A particle in a decomino with two partitions

· · A · ·
B C D E F
G H I J ·

A to J are unit squares. Walls of zero thickness stand between D and E and between G and H. Bound the lowest eigenvalue λ of the continuum −∇² in the lettered region, with ψ = 0 on its walls. Which shared edges matter most to the lower bound?

Bounds are rounded outwards (lower ones down, upper ones up). Gaps, losses and percentages come from the printed bounds.

Enlarging the region lowers λ, so the enclosing 5×3 box gives λ ≥ π²(1/25 + 1/9) ≥ 1.491. Rounding it into a disc of the same area 10 also lowers it (Faber–Krahn), so λ ≥ 2.4048²π/10 ≥ 1.816. Along a wall-to-wall chord of length ℓ, the kinetic energy is at least π²/ℓ² per unit probability. Summed over the axis-parallel chords through a point, 1/ℓ² is 1/9 + 1/9 = 2/9 in D and I; 1/9 + 1/4 = 13/36 in B, C, H and J; 1/4 + 1/4 = 1/2 in E; 1/9 + 1 = 10/9 in A; 1/4 + 1 = 5/4 in F and G. So λ ≥ 2π²/9 ≥ 2.193.

The inscribed 2×2 rectangle CDHI gives λ ≤ π²/2 ≤ 4.935. A better trial state mixes the normalized ground states of four rectangles, each extended by zero: u₁ on CDHI (2×2, level 4.935), u₂ on ADI (1×3, level 10.97), u₃ on BCD (3×1, level 10.97) and u₄ on HIJ (3×1, level 10.97). Where they overlap, (∫uᵢuⱼ, ∫∇uᵢ·∇uⱼ) is (0.486, 1.74) for u₁u₂, u₁u₃ and u₁u₄; (0.256, 0.563) for u₂u₃ and u₂u₄. These are rounded to the safe side, and ψ = 10u₁ + u₂ + u₃ + u₄ has ∫ψ² ≥ 133.184 and ∫|∇ψ|² ≤ 633.062, so λ ≤ 4.754.

Hersch's method gives each shared edge its own number p, and adds p∫ψ² over that edge to the energy on one side and −p∫ψ² on the other, which changes nothing in total. Each square then separates into intervals with these Robin coefficients at their ends (∞ at walls), and λ is at least the lowest square's level. The table gives each interval's two coefficients and its ground state, with rounded constants and coordinates measured within the square, and adds up the exact levels, each rounded down.

square | x ends: ground state | y ends: ground state | level ≥
A | (∞, ∞): sin(πx) | (−2.4, ∞): sinh(2.36(1−y)) | 9.86 − 5.56 = 4.30
B | (∞, −1.5): sinh(1.29x) | (2.4, ∞): sin(2.36(1−y)) | −1.66 + 5.58 = 3.92
C | (1.5, −0.3): sin(0.728x + 0.45) | (0.5, ∞): sin(1.84(1−y)) | 0.53 + 3.37 = 3.90
D | (0.3, ∞): sin(1.74(1−x)) | (−0.3, 2.4): sin(0.891(1−y) + 0.36) | 3.03 + 0.79 = 3.82
E | (∞, 2.4): sin(2.36x) | (−1.5, ∞): sinh(1.29(1−y)) | 5.58 − 1.66 = 3.92
F | (−2.4, ∞): sinh(2.36(1−x)) | (∞, ∞): sin(πy) | −5.56 + 9.86 = 4.30
G | (∞, ∞): sin(πx) | (∞, −2.4): sinh(2.36y) | 9.86 − 5.56 = 4.30
H | (∞, 0): sin(πx/2) | (∞, −0.5): sin(1.17y) | 2.46 + 1.35 = 3.81
I | (0, 1.2): cos(0.918x) | (∞, 0.3): sin(1.74y) | 0.84 + 3.03 = 3.87
J | (−1.2, ∞): sinh(0.790(1−x)) | (∞, 1.5): sin(2.17y) | −0.63 + 4.72 = 4.09

Hence λ ≥ 3.81, set by H. Subdividing tightens this. Each row below uses the optimal p on its grid for the lower bound, and Rayleigh–Ritz with piecewise biquadratic functions for the upper one. Graded parts grow as 1:3:5:… from both ends.

parts per side | numbers p | functions | lower | upper | gap/upper | time
1 | 10 | 21 | 3.87 | 4.39 | 12% | 5 ms
2 equal | 60 | 121 | 4.00 | 4.30 | 7.0% | 9 ms
4 equal | 280 | 561 | 4.10 | 4.27 | 4.0% | 20 ms
8 equal | 1200 | 2401 | 4.169 | 4.249 | 1.9% | 70 ms
8 graded | 1200 | 2401 | 4.203 | 4.239 | 0.85% | 70 ms
16 graded | 4960 | 9921 | 4.224 | 4.236 | 0.28% | 0.4 s

The certificate's 3.81 closes 79% of the gap between the chords' 2.193 and the upper bound 4.236.

The undivided squares give 3.879 with optimal p. Here one edge at a time is held at p = 0, a plain Neumann cut, and the others are re-optimized.

edge | size of its best p | λ ≥ | loss
A–D | 2.48 | 3.532 | 0.347
B–C | 1.53 | 3.608 | 0.271
I–J | 1.28 | 3.618 | 0.261
C–H | 0.51 | 3.687 | 0.192
B–G | 2.48 | 3.744 | 0.135
E–J | 1.53 | 3.761 | 0.118
C–D | 0.33 | 3.788 | 0.091
D–I | 0.31 | 3.794 | 0.085
E–F | 2.48 | 3.820 | 0.059
H–I | 0.04 | 3.878 | 0.001